Bounds from concavity in the Hubbard model on a chain with four-rings, pentagons and four sites per cell at n = 1

Spin-½ electrons move on an infinite one-dimensional lattice with sites A, B, C and D in each cell. Each cell's bonds, with the far end's cell offset in brackets, are of five types:
  α: A–B
  β: A–C
  γ: A–D
  δ: A–C(1), C–A(1)
  ζ: D–D(1)
Coordination numbers are 5 for A, 1 for B, and 3 for C and D.

  H = −Σ_bonds t T_ij + Σ_sites U d_i,

with T_ij = Σ_σ (c†_iσ c_jσ + h.c.), n_i = n_i↑ + n_i↓ and d_i = n_i↑ n_i↓. Here t = 1 and U = 2. There is n = 1 electron per site, and e is the ground-state energy per site. What do energy bounds at other values of U prove about w = ⟨∂H/∂U⟩ per site, in any ground state at U = 2?

Bounds on e and w are rounded outwards (lower ones down, upper ones up), and a tiny safety margin can shift even round values. Gaps come from the printed numbers.

Here w = 0.25⟨d_i on A⟩ + 0.25⟨d_i on B⟩ + 0.25⟨d_i on C⟩ + 0.25⟨d_i on D⟩, averaged over equivalent terms. The ground state at U = 2 is a trial state at any other U, so e(U) ≤ e(2) + (U − 2)w. A lower bound at a larger U therefore limits w from below, and one at a smaller U from above.

Lower bounds come from Anderson's argument. In a symmetry-averaged state equivalent terms have equal means, so one cell of H − μ Σ n_i has the same mean as any cluster operator h with the same total coefficient for each type of term. That mean is at least the lowest level of h over all particle numbers, or the sum of these if several clusters share h. The coefficients are optimized on the sites A0 B0 D0 D1 (I) and A0 A1 C1 A2 (II), and then on C0 D0 A1 B1 C1 D1 C2 D2, there with T_ij and S_i·S_j allowed on further pairs (S_i the spin at i), in 9 s a point. Sites are named by position, so B1 is site B of cell 1. Upper bounds are from matrix-product states of bond dimension up to 56. The gap between the two is given relative to the energy that the upper bound gains over uncorrelated sites, filled at random so as to minimize just the on-site terms. These have energy 0.

At U = 2, with sites numbered from 1 as listed, the coefficients on four sites, at μ = 1, round to
  h on I = −T_12 − T_13 − T_34 + 2 d_1 + 2 d_2 + 1.93 d_3 + 0.07 d_4 − n_1 − n_2 − 0.96 n_3 − 0.04 n_4.
  h on II = −T_23 − 2(T_13 + T_34)/2 + 2 d_3 − n_3.
With 0, 1, 2, … electrons the lowest levels are about 0.00, −2.52, −4.58, −5.55, −6.215, −5.56, −4.58, −2.52, 0.00 on I; 0.00, −2.30, −4.000, −4.000, −4.000, −4.000, −4.000, −2.30, 0.00 on II. The proved minima give e ≥ [−6.2147 − 4.0001 + 1 × 4]/4 ≥ −1.554.

At U = 4, the coefficients on four sites, at μ = 2, round to
  h on I = −T_12 − T_13 − T_34 + 2.95 d_1 + 4 d_2 + 4.01 d_3 − 0.01 d_4 − 1.47 n_1 − 2 n_2 − 2 n_3.
  h on II = −T_23 − 2(T_13 + T_34)/2 + 0.7(d_1 + d_4)/2 + 0.35 d_2 + 4 d_3 − 0.35(n_1 + n_4)/2 − 0.18 n_2 − 2 n_3.
The levels are about 0.00, −3.28, −5.95, −7.33, −7.965, −7.34, −5.95, −3.28, 0.01 on I; 0.00, −3.05, −4.76, −4.89, −5.004, −4.89, −4.77, −3.05, −0.01 on II. The proved minima give e ≥ [−7.9655 − 5.0044 + 2 × 4]/4 ≥ −1.243.

The table's other lower bounds, including all those on 8 sites, come from separate certificates that are not shown. Unless stated otherwise, what follows uses the better lower bound in each row.
U | lower bound, 4 sites | lower bound, 8 sites | upper bound | gap
0 | −1.985 | −1.441 | – | –
0.5 | −1.864 | −1.349 | – | –
1 | −1.752 | −1.265 | −1.091 | 16%
1.5 | −1.649 | −1.187 | – | –
2 | −1.554 | −1.114 | −0.920 | 21%
3 | −1.387 | −0.982 | – | –
4 | −1.243 | −0.867 | −0.662 | 31%
6 | −1.006 | −0.682 | – | –
8 | −0.826 | −0.548 | – | –

The chords from U = 2 are:
  to 0: w ≤ (−0.920 + 1.441)/2 ≤ 0.261
  to 0.5: w ≤ (−0.920 + 1.349)/1.5 ≤ 0.286
  to 1: w ≤ (−0.920 + 1.265) ≤ 0.345
  to 1.5: w ≤ (−0.920 + 1.187)/0.5 ≤ 0.534
  to 3: w ≥ (−0.982 + 0.920) ≥ −0.062
  to 4: w ≥ (−0.867 + 0.920)/2 ≥ 0.026
  to 6: w ≥ (−0.682 + 0.920)/4 ≥ 0.059
  to 8: w ≥ (−0.548 + 0.920)/6 ≥ 0.062
So 0.062 ≤ w ≤ 0.261, from U = 8 and 0. The trial state has 0.156 (uncertified). With four sites the range is 0.015 to 0.533. The short chord to 3 is not the best, and over so small a step the gap 0.194 amounts to 0.19 in w.

At U = 1 the best chords go to 6 and 0: w ≥ (−0.682 + 1.091)/5 ≥ 0.081 and w ≤ (−1.091 + 1.441) ≤ 0.350, against 0.186 in the trial state.
At U = 4 the best chords go to 8 and 0: w ≥ (−0.548 + 0.662)/4 ≥ 0.028 and w ≤ (−0.662 + 1.441)/4 ≤ 0.195, against 0.103 in the trial state.
These two ranges overlap, so they do not prove that w changes at all. Concavity also fills in the table: e(2.5) is at least the average of −1.114 and −0.982, so at least −1.048, and at most −0.920 + 0.5 × (0.261) ≤ −0.789.